Quantum bond vibrations in a C₁₈H₁₂⁻ skeleton with two five-membered rings, one six-membered ring and one eight-membered ring

In a Su–Schrieffer–Heeger model without Coulomb terms, 19 π electrons in all, each of spin ½, move on 18 carbon atoms, bonded along 1–2–3–4–5–6–7–8–9–10–11–1, 4–8, 6–15–16–17–18–14–15, 7–12–13–14. The one-electron matrix h has −t on each of the 21 bonds, and each t is the coordinate of its own untruncated oscillator, with the potential (t − 1)²/κ and the quantum ω. In units of an unstrained bond's hopping, κ = 0.6 and ω = 0.2. Enclose the ground energy E, counted from the free oscillators' zero-point energy.

Bounds are rounded outwards (lower ones down, upper ones up), and both terms of a bond's energy are rounded so as to lower it. The tables' gaps come from the printed numbers.

At t = 1, det(x + h) = x¹⁸ − 21x¹⁶ + 180x¹⁴ − 4x¹³ − 818x¹² + 52x¹¹ + 2137x¹⁰ − 258x⁹ − 3232x⁸ + 614x⁷ + 2667x⁶ − 710x⁵ − 1001x⁴ + 338x³ + 86x² − 26x − 1. The occupied Hückel levels are −2.529, −2.142, −1.752, −1.544, −1.350, −1.206, −0.819, −0.517, −0.294, 0.035, the last singly, which before rounding give −24.272. A Lewis structure that doubles 1–11, 2–3, 4–5, 6–15, 7–8, 9–10, 12–13, 14–18, at t = 1.6, gives E ≤ −8·2.6 = −20.8.

At any geometry the electrons' energy is at least −tr|X| + μ, with X = h − μ, and tr|X| ≤ tr(A + XA⁻¹X)/2 for every matrix A > 0. That is quadratic in the t's, so H lies above a set of softened harmonic oscillators. For μ = 0 and a diagonal A, each atom adds −A/2. A bond gains −ct², with c the mean of 1/A on its two atoms, and its ground energy is −c/(1 − κc) + (ω/2)(√(1 − κc) − 1).
A = 2.1, as in McClelland's bound, gives E ≥ −18·1.05 − 21(0.6667 + 0.0155) = −33.2262. Better, take A = 2 on the twelve atoms with two bonds and 2.4 on the six atoms with three bonds:
eight bonds of type 2–2: c = 1/2, 1 − κc = 7/10, energy −0.7143 − 0.0164
eight bonds of type 2–3: c = 11/24, 1 − κc = 29/40, energy −0.6322 − 0.0149
five bonds of type 3–3: c = 5/12, 1 − κc = 3/4, energy −0.5556 − 0.0134
So E ≥ −(12·2 + 6·2.4)/2 − 8·0.7307 − 8·0.6471 − 5·0.569 = −33.0674.

From above, relaxing the bonds to t = 1 + κp, with p the bond order, moves the levels to −3.35, −2.87, −2.39, −2.12, −1.88, −1.58, −1.09, −0.73, −0.44, 0.002, at an elastic cost of 4.331. From the unrounded levels, that determinant gives E ≤ −28.579, and mixing in states with one phonon and one electron–hole pair gives E ≤ −28.708 (40 ms). The tables give upper minus lower bound relative to the upper bound's gain over Hückel, here 4.436. The choice A = |X|, with μ at the Fermi level, makes the inequality exact at one geometry, but here μ lies on the half-filled level, so |X| is singular. The first two rows are worked above, and the last bound is a separate certificate with a full matrix A.
A | E ≥ | gap
a number | −33.2262 | 102%
by number of bonds | −33.0674 | 98%
optimized (20 ms) | −29.376 | 15%

The optimized A leaves frequencies of 0.46 to 0.87 times ω. Against the determinant it loses 0.797, 25% of that in the potential's minimum and 75% in zero-point energy, while the phonon admixture gains 0.129. Uncertified:
bonds | relaxed t | mean t in the lower bound
1–2 | 1.31 | 1.31
1–11 | 1.43 | 1.41
2–3 | 1.45 | 1.44
3–4 | 1.27 | 1.27
4–5 | 1.41 | 1.39
4–8 | 1.24 | 1.25
5–6 | 1.32 | 1.33
6–7 | 1.32 | 1.31
6–15 | 1.29 | 1.28
7–8 | 1.32 | 1.30
7–12 | 1.30 | 1.31
8–9 | 1.33 | 1.32
9–10 | 1.41 | 1.41
10–11 | 1.33 | 1.33
12–13 | 1.47 | 1.45
13–14 | 1.29 | 1.30
14–15 | 1.30 | 1.30
14–18 | 1.35 | 1.34
15–16 | 1.35 | 1.35
16–17 | 1.39 | 1.38
17–18 | 1.39 | 1.39

one change | range of relaxed t | E ≥, optimized A | E ≤ | gap
ω = 0.03 | as above | −28.808 | −28.601 | 4.8%
ω = 0.3 | as above | −29.664 | −28.761 | 20%
ω = 0.5 | as above | −30.194 | −28.854 | 29%
ω = 1 | as above | −31.375 | −29.034 | 49%
κ = 0.1 | 1.04 to 1.07 | −25.196 | −25.015 | 24%
κ = 0.2 | 1.08 to 1.15 | −26.052 | −25.756 | 20%
κ = 0.3 | 1.12 to 1.23 | −26.893 | −26.495 | 18%
κ = 1.2 | 1.45 to 1.99 | −34.277 | −33.145 | 13%
κ = 1.5 | 1.52 to 2.30 | −36.731 | −35.388 | 12%